A moment bootstrap for the Kondo lattice model on a two-dimensional net with 10-rings and three sites per cell at n = 1

Spin-½ electrons move on an infinite two-dimensional lattice with sites A, B and C in each cell. Each site i also has a localized spin ½, labelled i′. Each cell's bonds, with the far end's cell offset in brackets, are of three types:
  α: A–C
  β: B–C, C–B(0,1)
  γ: A–A(1,1)
Coordination numbers are 3 for A and C, and 2 for B.

  H = −Σ_bonds t T_ij + Σ_sites J_K S_i·S_i′,

with T_ij = Σ_σ (c†_iσ c_jσ + h.c.), q_i = n_i − 1 and S_i the spin at i. Here t = 1 and J_K = 1.5. There is n = 1 electron per site, and e is the ground-state energy per site. Which families of operators raise the lower bound on e most?

Bounds on e are rounded outwards (lower ones down, upper ones up). Gaps and percentages come from the rounded bounds.

For any operators O_a, the matrix ⟨O_a† O_b⟩ is positive semidefinite. The expectation values (moments) of a ground state averaged over the symmetries of H, particle–hole included, obey this. So the least energy of all symmetric moments that do, and that have the given density, is a lower bound, which a sum of squares certifies. Sites are named by position, so B10 is site B of cell (1,0). The equations of motion
  [c↑(A11), H] = −[c↑(A00) + c↑(C11) + c↑(A22)] + 0.75(S(A11′)·σ c(A11))↑,
  [c↑(B01), H] = −[c↑(C00) + c↑(C01)] + 0.75(S(B01′)·σ c(B01))↑,
  [c↑(C00), H] = −[c↑(A00) + c↑(B00) + c↑(B01)] + 0.75(S(C00′)·σ c(C00))↑
suggest which O to try, with σ the Pauli matrices.

Positive density matrices on single bonds, kept throughout, give e ≥ −2.7730. At that optimum the amplitudes g = ⟨c†_i↑ c_j↑⟩ around the unprimed orbital of site A have Σg² = 3 × 0.4742² ≈ 0.675, above Pauli's limit ⟨n↑⟩(1 − ⟨n↑⟩) = 0.500 × 0.500 ≈ 0.250. Operators are taken from windows: those of radius 0 and 1, counted in bonds, around the sites A00 B00 C00 B01 A11 B11 C11 B12 hold 8 and 14 sites. Taking as O every c_i and c†_i in the largest window gives −2.3209. That optimum has Σg² = 0.272² + 2 × 0.273² ≈ 0.223. The orbital is empty, spin up, spin down or doubly occupied with probabilities 0.0976, 0.4024, 0.4024 and 0.0976, for which Cauchy–Schwarz allows 0.4024(√0.0976 + √0.0976)² ≈ 0.157, so no state has these moments. Adding b_iσ = (2n_i,−σ − 1)c_iσ and S_i′ c_i gives −1.8028.

Upper bounds come from trial states. Uncorrelated sites, filled at random so as to minimize just the on-site terms, have energy −1.125. A Fermi sea among frozen local spins (hardly any net spin) gives e ≤ −1.5092. Separate strips holding 7/8 of the bonds, in matrix-product states of bond dimension 120, give e ≤ −1.6400. A gap is the distance from a lower bound to −1.6400, relative to the energy −1.125 + 1.6400 = 0.5150 gained over the uncorrelated sites.

Each round now tries every remaining family and keeps the best. One-site operators fill the window of radius 1, and the others that of radius 0, which has 7 bonds. Here a pair i, j is a bond; a triple i, j, k is any three connected sites; l is two bonds from i. Adjoints and all spin components are included, and an index may be primed. A ground state also has ⟨[H, O]⟩ = 0, which is tried for number-conserving O of low degree whose equation needs no new moments. Trials above a size limit were skipped. Each entry is the rise of the rounded lower bound, in percent of the distance 0.1628 from −1.8028 to the upper bound, and 0 stands for anything under 0.05.
family | new moments at first | round 1 | round 2 | round 3 | round 4 | round 5 | round 6
{n_i, n_i², S_i S_i′, S_i, c†_i c_j} | 306 | 0 | 0 | 0 | not tried | not tried | not tried
{c_i c_i, c_i c_j} | 37 | 0 | 0 | 0 | 0 | 0 | 0
q_i c_j | 82 | 0 | 0.6 | 0.2 | 0.2 | 0.3 | kept
S_i c_j | 281 | 5.6 | kept | kept | kept | kept | kept
c†_i c_j c_j | 80 | 0 | 0.7 | 0.1 | 0.2 | 0.2 | 0.3
q_i q_j | 11 | 0 | 0 | 0 | 0 | 0 | 0
S_i b_j | 281 | 1.2 | 1.7 | 0.7 | not tried | not tried | not tried
q_i b_j | 82 | 0 | 0.1 | 0 | 0.1 | 0 | 0
c†_i c_j c_k | 422 | 0 | 0.3 | 0.4 | not tried | not tried | not tried
S_i c_l | 373 | 0.2 | 4.8 | kept | kept | kept | kept
S_i S_l | 337 | 0 | 0.7 | 0.9 | kept | kept | kept
⟨[H, O]⟩ = 0 | 0 | 0.6 | 0.3 | 0.4 | 0.4 | kept | kept
Once S_i c_j is in, the gain from S_i c_l grows from 0.2% to 4.8%. Once S_i c_j is in, the gain from S_i S_l grows from 0% to 0.7%.

In the ladder each row adds to those above it. The last columns are some uncertified means at one optimum. Sums and limits use their unrounded values.
added | moments | largest matrix | seconds for this solve alone | lower bound | gap | S_i·S_i′ on A | S_i·S_i′ on B | T_ij on α | T_ij on β | T_ij on γ | Σg² | its Cauchy–Schwarz limit
bonds only | 87 | 10 | <0.1 | −2.7730 | 220% | −0.162 | −0.162 | 1.897 | 1.897 | 1.897 | 0.675 | 0.248
c_i | 98 | 14 | <0.1 | −2.3209 | 132% | −0.559 | −0.533 | 1.089 | 1.172 | 1.092 | 0.223 | 0.157
{b_i, S_i′ c_i} | 179 | 42 | <0.1 | −1.8028 | 32% | −0.374 | −0.480 | 0.806 | 0.904 | 0.921 | 0.147 | 0.215
S_i c_j | 460 | 70 | 0.2 | −1.7937 | 30% | −0.367 | −0.464 | 0.807 | 0.925 | 0.933 | 0.150 | 0.218
S_i c_l | 921 | 102 | 0.8 | −1.7859 | 28% | −0.360 | −0.466 | 0.796 | 0.922 | 0.940 | 0.150 | 0.220
S_i S_l | 1243 | 102 | 1 | −1.7845 | 28% | −0.361 | −0.468 | 0.794 | 0.918 | 0.938 | 0.150 | 0.220
⟨[H, O]⟩ = 0 | 1243 | 102 | 1 | −1.7838 | 28% | −0.363 | −0.468 | 0.771 | 0.919 | 0.945 | 0.149 | 0.220
q_i c_j | 1396 | 116 | 2 | −1.7833 | 28% | −0.364 | −0.470 | 0.767 | 0.915 | 0.945 | 0.148 | 0.220
c†_i c_j c_j | 1563 | 130 | 2 | −1.7828 | 28% | −0.363 | −0.468 | 0.765 | 0.917 | 0.947 | 0.149 | 0.222
A spin with three neighbours has Σ_j S_i·S_j ≥ −1.25. In the row 'bonds only', the unprimed orbital of site A holds a spin with probability 0.544, which allows −0.680, yet the sum is −1.072. The later rows respect this to 0.01 on that orbital.

From the bound −1.7828 after round 6, leaving out {b_i, S_i′ c_i} costs 0.2919; c_i costs 0.1975; S_i c_j costs 0.0175; S_i c_l costs 0.0076; S_i S_l costs 0.0014; ⟨[H, O]⟩ = 0 costs 0.0012; q_i c_j costs 0.0006; c†_i c_j c_j costs 0.0005.

The gap 0.1428 of the best bound splits among the terms of H by the difference of their uncertified means:
term | coefficient per site | mean in the bound | in the best trial state | part of the gap
S_i·S_i′ on A | 0.5 | −0.363 | −0.482 | −0.060
S_i·S_i′ on B | 0.5 | −0.468 | −0.514 | −0.023
S_i·S_i′ on C | 0.5 | −0.371 | −0.401 | −0.015
T_ij on α bonds | −1/3 | 0.765 | 0.836 | −0.024
T_ij on β bonds | −2/3 | 0.917 | 0.777 | 0.093
T_ij on γ bonds | −1/3 | 0.947 | 0.432 | 0.172

Result: −1.7828 ≤ e ≤ −1.6400, a gap of 28%. The best mean-field energy found, −1.5092, is too high by 0.1308 to 0.2736.